Casimir inequalities for a spin-(1, ½, 1, ½, ½) Heisenberg strip with five sites, two triangles and two squares per cell

Each cell n ∈ ℤ has spins aₙ, bₙ, cₙ, dₙ and fₙ of lengths 1, ½, 1, ½ and ½ (ħ = 1), and

H = Σₙ [aₙ·bₙ + aₙ·dₙ + bₙ·cₙ + cₙ·dₙ + aₙ·cₙ + bₙ·fₙ + dₙ·fₙ + cₙ·aₙ₊₁].

Bound the ground-state energy per cell, e, in exact rationals by adding angular momenta.

Bounds and percentage ranges are rounded outwards (lower ends down, upper ends up), but a fraction's decimal after ≈ is rounded to the nearest. The gap and percentages come from the printed bounds.

Averaged over n, let x = ⟨aₙ·bₙ + aₙ·dₙ + bₙ·cₙ + cₙ·dₙ⟩/4, y = ⟨aₙ·cₙ⟩, z = ⟨bₙ·fₙ + dₙ·fₙ⟩/2 and u = ⟨cₙ·aₙ₊₁⟩, so that e = 4x + y + 2z + u. A block here is two groups of spins, with one coupling inside each and one between them. The pairs in a group of total length A add up to [A(A + 1) − Σs(s + 1)]/2, and groups of lengths A ≥ B have a scalar product in [−B(A + 1), AB]. A block's lowest level, averaged over its images under the lattice's symmetries, is a linear inequality on the means, and a linear program combines these.

Single bonds give x ≥ −1, y ≥ −2, z ≥ −3/4 and u ≥ −2, so e ≥ −4 − 2 − 3/2 − 2 = −19/2 = −9.5.

Blocks of three spins:
- (a₁ + b₁ + c₁)² ≥ 3/4 (spin ½ or more) puts its three pairs' sum at or above (3/4 − 2×2 − 3/4)/2, so 2x + y ≥ −2 (the last optimum had −4).
- With a₁ + c₁ of length 0, 1 or 2, 4 b₁·(a₁ + c₁) + a₁·c₁ is at least 0 − 2 = −2, −4 − 1 = −5 or −6 + 1 = −5, so 8x + y ≥ −5 (was −10).
- c₁·(d₁ + a₂) ≥ −1×(3/2 + 1), so x + u ≥ −5/2 (was −3).
- f₁·(b₁ + d₁) ≥ −½×(1 + 1), so z ≥ −1/2 (was −3/4).
Then e = (5/6)(2x + y) + (1/6)(8x + y) + (x + u) + 2z ≥ −5/3 − 5/6 − 5/2 − 1 = −6. An optimal point is x = −1/2, y = −1, z = −1/2, u = −2. Such blocks of four, five or six gain nothing in x, y, z and u alone.

Bring in the uncoupled p = ⟨aₙ·fₙ + cₙ·fₙ⟩/2, which must cancel in the end:
- With a₁ + c₁ + f₁ of length ½, 3/2 or 5/2, 3 b₁·(a₁ + c₁ + f₁) + a₁·c₁ + a₁·f₁ + c₁·f₁ is at least −9/4 − 2 = −17/4, −15/4 − 1/2 = −17/4 or −21/4 + 2 = −13/4, so 6x + y + 3z + 2p ≥ −17/4.
- With a₁ + c₁ of length 0, 1 or 2, −2 f₁·(a₁ + c₁) + a₁·c₁ is at least 0 − 2 = −2, −1 − 1 = −2 or −2 + 1 = −1, so y − 4p ≥ −2.
Then e = (2/3)(6x + y + 3z + 2p) + (1/3)(y − 4p) + u ≥ −17/6 − 2/3 − 2 = −11/2 = −5.5. An optimal point is x = −3/8, y = −1, z = −1/2, u = −2, p = 1/4.

Bring in the uncoupled q = ⟨bₙ·dₙ⟩, r = ⟨bₙ·aₙ₊₁ + cₙ·bₙ₊₁ + cₙ·dₙ₊₁ + dₙ·aₙ₊₁⟩/4 and t = ⟨aₙ·aₙ₊₁ + cₙ·cₙ₊₁⟩/2, which must cancel in the end:
- With a₁ + c₁ + f₁ of length ½, 3/2 or 5/2, 5 b₁·(a₁ + c₁ + f₁) + a₁·c₁ + a₁·f₁ + c₁·f₁ is at least −15/4 − 2 = −23/4, −25/4 − 1/2 = −27/4 or −35/4 + 2 = −27/4, so 10x + y + 5z + 2p ≥ −27/4.
- With a₁ + b₁ + d₁ + a₂ of length 0, 1, 2 or 3, 3 c₁·(a₁ + b₁ + d₁ + a₂) + a₁·b₁ + a₁·d₁ + a₁·a₂ + b₁·d₁ + b₁·a₂ + d₁·a₂ is at least 0 − 11/4 = −11/4, −6 − 7/4 = −31/4, −9 + 1/4 = −35/4 or −12 + 13/4 = −35/4, so 8x + 3y + 3u + q + 2r + t ≥ −35/4.
- With a₁ + b₁ + d₁ of length 0, 1 or 2, −a₂·(a₁ + b₁ + d₁) + a₁·b₁ + a₁·d₁ + b₁·d₁ is at least 0 − 7/4 = −7/4, −1 − 3/4 = −7/4 or −2 + 5/4 = −3/4, so 2x + q − 2r − t ≥ −7/4.
- With a₁ + c₁ of length 0, 1 or 2, −4 f₁·(a₁ + c₁) + a₁·c₁ is at least 0 − 2 = −2, −2 − 1 = −3 or −4 + 1 = −3, so y − 8p ≥ −3.
- b₁·d₁ ≤ ½×½, so q ≤ 1/4.
Then e = (8/85)(10x + y + 5z + 2p) + (5/17)(8x + 3y + 3u + q + 2r + t) + (2/17)(x + u) + (5/17)(2x + q − 2r − t) + (2/85)(y − 8p) + (26/17)z − (10/17)q ≥ −54/85 − 175/68 − 5/17 − 35/68 − 6/85 − 13/17 − 5/34 = −5. An optimal point is x = −1/2, y = 0, z = −1/2, u = −2, p = 3/8, q = 1/4, r = 1/2, t = 0.

All two-group blocks of up to six among seven consecutive spins (ordered a₁, b₁, c₁, d₁, f₁, a₂, …), with 16 unknowns, give e ≥ −4.9531 from 9 inequalities, a separate certificate that is not printed. The uncoupled p, q, r and t were picked with hindsight, by trying subsets of the means in this program's certificate.

From above, take products of blocks in which two groups at full length are coupled to their least total spin. The projection theorem gives the moments, and a bond between blocks has their product. Periods of 1 and 2 cells were searched.
- Single spins, repeated every cell: point a₁, f₁ up and b₁, c₁, d₁ down. Then x = (−2×1/2 + 2×1/2)/4 = 0, y = −1, z = −1/4 and u = −1, so e ≤ −5/2 = −2.5.
- Pairs, repeated every two cells: couple a₁ with b₁ to total spin ½, pointing up, so that ⟨a₁·b₁⟩ = −1, ⟨aᶻ₁⟩ = 2/3 and ⟨bᶻ₁⟩ = −1/6; likewise c₂ with b₂, pointing down; couple d₁ with f₁ to a singlet, so that ⟨d₁·f₁⟩ = −3/4; likewise d₂ with f₂; point a₂ up and c₁ down. Then x = (−2×1 + 2×1/6 + 4×0)/8 = −5/24, y = −2/3, z = (−2×3/4 + 2×0)/4 = −3/8 and u = (−1 − 4/9)/2 = −13/18, so e ≤ −107/36 ≈ −2.9722.
- Up to five spins, repeated every two cells: couple b₁ + d₁ + a₂ (spin 2) with c₁ + f₁ (spin 3/2) to total spin ½, pointing down, so that, for example, ⟨b₁·f₁⟩ = −3/8, ⟨c₁·a₂⟩ = −3/2, ⟨b₁·c₁⟩ = −3/4, ⟨bᶻ₁⟩ = −1/4, ⟨aᶻ₂⟩ = −1/2, ⟨cᶻ₁⟩ = 1/3 and ⟨fᶻ₁⟩ = 1/6; likewise b₂ + d₂ + a₃ with c₂ + f₂, pointing up. Then x = (−4×1/8 − 4×3/4)/8 = −7/16, y = 1/6, z = −3/8 and u = −3/2, so e ≤ −23/6 ≈ −3.8333.

Numerically, locally translation-invariant density matrices on 9 spins certify e ≥ −4.577 (1 s for the best cluster tried), and a matrix-product state of bond dimension 32 certifies e ≤ −4.420 (2 s). The gap between the rational bounds −4.9531 (from all two-group blocks) and −23/6 is 1.12, about 25% of |e| ≈ 4.420. By the numerical bounds, the rational lower bound's own error is 33 to 48% of that gap.

The matrix-product state has x = −0.4038, y = −0.3405, z = −0.4523, u = −1.5605, p = 0.2855, q = 0.2500, r = 0.2446 and t = 0.2606 (uncertified). Its excess over −5, which includes its own error, is the sum of each inequality's slack times its multiplier:

inequality | slack | multiplier | product
10x + y + 5z + 2p ≥ −27/4 | 0.6810 | 8/85 | 0.0641
8x + 3y + 3u + q + 2r + t ≥ −35/4 | 0.8164 | 5/17 | 0.2401
x + u ≥ −5/2 | 0.5357 | 2/17 | 0.0630
2x + q − 2r − t ≥ −7/4 | 0.4426 | 5/17 | 0.1302
y − 8p ≥ −3 | 0.3755 | 2/85 | 0.0088
z ≥ −1/2 | 0.0477 | 26/17 | 0.0730
q ≤ 1/4 | 0.0000 | 10/17 | 0.0000

These products, from the rounded means, add up to 0.5792.